Three charged spinless bosons on a sphere around a monopole

Three charged spinless bosons move on a continuous sphere of radius R = 1 bohr, pierced evenly by four flux quanta (all Landau levels, no Zeeman term). In units of R and ħ²/mR², and with kinetic momenta π, H = Σ½πᵢ² + ΣV over three pairs, with V = 1/r along the chord r. E is the lowest level with L = 4.

Bounds are rounded outwards (lower ones down, upper ones up). Gaps come from the printed numbers.

Shells l = 2, 3, 4, 5, … have energies 1, 4, 8, 13, … This symmetry first occurs in the configuration (2)³, and has 1, 2, 3, 3, 1, 5, 2, … multiplets at kinetic energies 3, 6, 9, 10, 12, 13, 15, … So r ≤ 2 gives E ≥ 3 + 3 × 0.5 = 4.5.

In Legendre polynomials 1/r = ΣPₖ and r = 4/3 − (4/5)P₁ − (4/21)P₂ − (4/45)P₃ − (4/77)P₄ − … By exchange symmetry and angular momentum J, that state and the first of some other symmetries have these numbers of pairs.
pair | J | ⟨1/r⟩ = ⟨P₀⟩ + ⟨P₁⟩ + … | ⟨r⟩ | L = 4 | L = 3 | L = 2 | L = 6
(2)², symmetric | 0 | 1 − 2/3 + 2/7 − 1/14 + 1/126 = 5/9 | 20/11 | 0 | 0 | 7/5 | 0
(2)², symmetric | 2 | 1 − 1/3 − 3/49 + 2/49 + 1/441 = 286/441 | 2600/1617 | 11/7 | 15/7 | 4/7 | 0
(2)², symmetric | 4 | 1 + 4/9 + 4/49 + 1/196 + 1/15876 ≈ 1.5312 | 0.96177 | 10/7 | 6/7 | 36/35 | 3
For L = 4, first order is 3 + 1 × (1.0191 + 2.1874), so E ≤ 6.207. Bazley's V ≥ Π(ΠV⁻¹Π)⁻¹Π, with Π projecting on this configuration, puts 1/⟨r⟩ for ⟨1/r⟩, giving 3 + 1 × (0.9773 + 1.4854) ≈ 5.463. The untouched levels start at 6, so E ≥ 5.462.

Projecting V + c on all products under a kinetic cut leaves the others above cut − 3c. For example 1/(V + 15) ≈ 0.0627 − 0.00334P₁ − 0.00293P₂ − 0.00261P₃ − … Against Rayleigh–Ritz there, relative to the Coulomb shift 2.93:
cut | multiplets | c | lower | upper | gap | time
10 | 6 | 1.3 | 5.780 | 5.998 | 7.4% | 10 ms
16 | 17 | 3.3 | 5.836 | 5.955 | 4.1% | 20 ms
24 | 42 | 6 | 5.866 | 5.939 | 2.5% | 50 ms
35 | 95 | 9.6 | 5.881 | 5.933 | 1.8% | 0.21 s
51 | 193 | 15 | 5.891 | 5.929 | 1.3% | 1.7 s
At the last cut c = 0 would give 5.849. Altogether 5.891 ≤ E ≤ 5.929. In the trial state's main configurations, the projected (and trial) state has weight 0.954 (0.949) in (2)³, 0.034 (0.037) in (2)²(3), 0.008 (0.009) in (2)(3)², 0.002 (0.003) in (2)²(4) and 0.001 (0.002) in (2)(3)(4), and its pairs average P₁ ≈ −0.058 (−0.062), P₂ ≈ −0.008 (−0.010) and P₃ ≈ −0.010 (−0.012).

The same method encloses those other symmetries' lowest levels.
symmetry | first in | first order | lowest level | against E
L = 3 | (2)³ | 3 + 1 × (1.3897 + 1.3125) ≈ 5.702 | [5.471, 5.494] | 0.397 to 0.458 below
L = 2 | (2)³ | 3 + 1 × (0.7778 + 0.3706 + 1.5749) ≈ 5.723 | [5.477, 5.508] | 0.383 to 0.452 below
L = 6 | (2)³ | 3 + 1 × (4.5936) ≈ 7.594 | [6.736, 6.803] | 0.807 to 0.912 above